A particle in a convex heptagon

The vertices are A(3, 0), B(7, 0), C(9, 4), D(8, 5), E(4, 6), F(0, 3) and G(0, 1). Bound the lowest eigenvalue λ of the continuum −∇² with hard walls.

Bounds are rounded outwards (lower ones down, upper ones up), and mean energies are rounded up. Gaps and errors come from the printed bounds.

Each side has a linear function d that vanishes on it, and a point's distance from it is d/|∇d|.

side | function | length | value at (5, 3) | length/distance
AB | d₁ = y | 4 | 3 | 4/3
BC | d₂ = y + 14 − 2x | 2√5 | 7 | 10/7
CD | d₃ = 13 − x − y | √2 | 5 | 2/5
DE | d₄ = 28 − x − 4y | √17 | 11 | 17/11
EF | d₅ = 3x + 12 − 4y | 5 | 15 | 5/3
FG | d₆ = x | 2 | 5 | 2/5
GA | d₇ = x + 3y − 3 | √10 | 11 | 10/11

The area is S = 39, the perimeter P = 24.172, and the last column adds up to Q = 7.6831. As 16d₁ + 3d₄ + d₅ = 96, the inradius is R ≤ 96/(16 + 3√17 + 5) ≤ 2.877. With j = 2.4048255… the first zero of J₀, the classical inequalities for convex regions give:

name | inequality | bound
Hersch | λ ≥ (π/2R)² | 0.2980
Makai | λ ≥ (πP/4S)² | 0.2369
Faber–Krahn | λ ≥ πj²/S | 0.4658
Pólya–Szegő | λ ≤ j²Q/2S | 0.5697
Pólya | λ ≤ (πP/2S)² | 0.9479

Next, |∇ψ|² = (11/56)(∂xψ + 2∂yψ)² + (1/24)(3∂xψ − 2∂yψ)² + (1/21)(3∂xψ − ∂yψ)². The longest chords in these directions are (25/9)×(1, 2) (between A and (52/9, 50/9)), (33/17)×(3, −2) (between B and (20/17, 66/17)) and (17/7)×(3, −1) (between F and (51/7, 4/7)). On a chord t×v, the squared derivative along v costs at least π²/t², so λ ≥ π²(891/35000 + 289/26136 + 7/867) ≥ 0.4400.

Barta's bound is the infimum of −∇²φ/φ for a positive φ. With φ = d₁^0.4 d₂^0.8 d₃^0.4 d₄^0.6 d₅^0.6 d₆^0.6 d₇^0.6 that ratio is

0.24/d₁² + 0.8/d₂² + 0.48/d₃² + 4.08/d₄² + 6/d₅² + 0.24/d₆² + 2.4/d₇² − 0.64/(d₁d₂) + 0.32/(d₁d₃) + 1.92/(d₁d₄) + 1.92/(d₁d₅) − 1.44/(d₁d₇) − 0.64/(d₂d₃) + 1.92/(d₂d₄) + 9.6/(d₂d₅) + 1.92/(d₂d₆) − 0.96/(d₂d₇) − 2.4/(d₃d₄) − 0.48/(d₃d₅) + 0.48/(d₃d₆) + 1.92/(d₃d₇) − 9.36/(d₄d₅) + 0.72/(d₄d₆) + 9.36/(d₄d₇) − 2.16/(d₅d₆) + 6.48/(d₅d₇) − 0.72/(d₆d₇).

Exact Bernstein coefficients on 12 triangles show it to be at least 0.371. At (4.6, 2.8), where d = (2.8, 7.6, 5.6, 12.2, 14.6, 4.6, 10), it is 0.3727. This bound is below Faber–Krahn's.

Crouzeix–Raviart elements prove λ₂ ≥ 1.06, so Temple's bound is mean − variance/(1.06 − mean). The trial states are d₁d₂d₃d₄d₅d₆d₇ times a polynomial. The mean energy and variance below belong to the polynomial that is best for Temple, and Rayleigh's upper bound has its own.

degree | terms | mean | variance | Temple | Rayleigh | gap/Rayleigh | time
0 | 1 | 0.5527 | 0.159 | 0.2392 | 0.5527 | 57% | 7 ms
1 | 3 | 0.5617 | 0.1529 | 0.2548 | 0.5526 | 54% | 7 ms
2 | 6 | 0.5512 | 0.12396 | 0.3075 | 0.5296 | 42% | 10 ms
4 | 15 | 0.55585 | 0.0873 | 0.3826 | 0.5246 | 27% | 20 ms
6 | 28 | 0.5622 | 0.0727 | 0.4161 | 0.5230 | 20% | 30 ms
8 | 45 | 0.56541 | 0.06495 | 0.4340 | 0.52224 | 17% | 50 ms

Lehmann–Goerisch with 891 quintic finite-element functions gives 0.5215540 ≤ λ ≤ 0.5215549. Measured from the latter, Temple's error at degree 8 is about 130 times Rayleigh's. At A, with 161.6°, ψ grows as r^1.11, but these polynomials as r².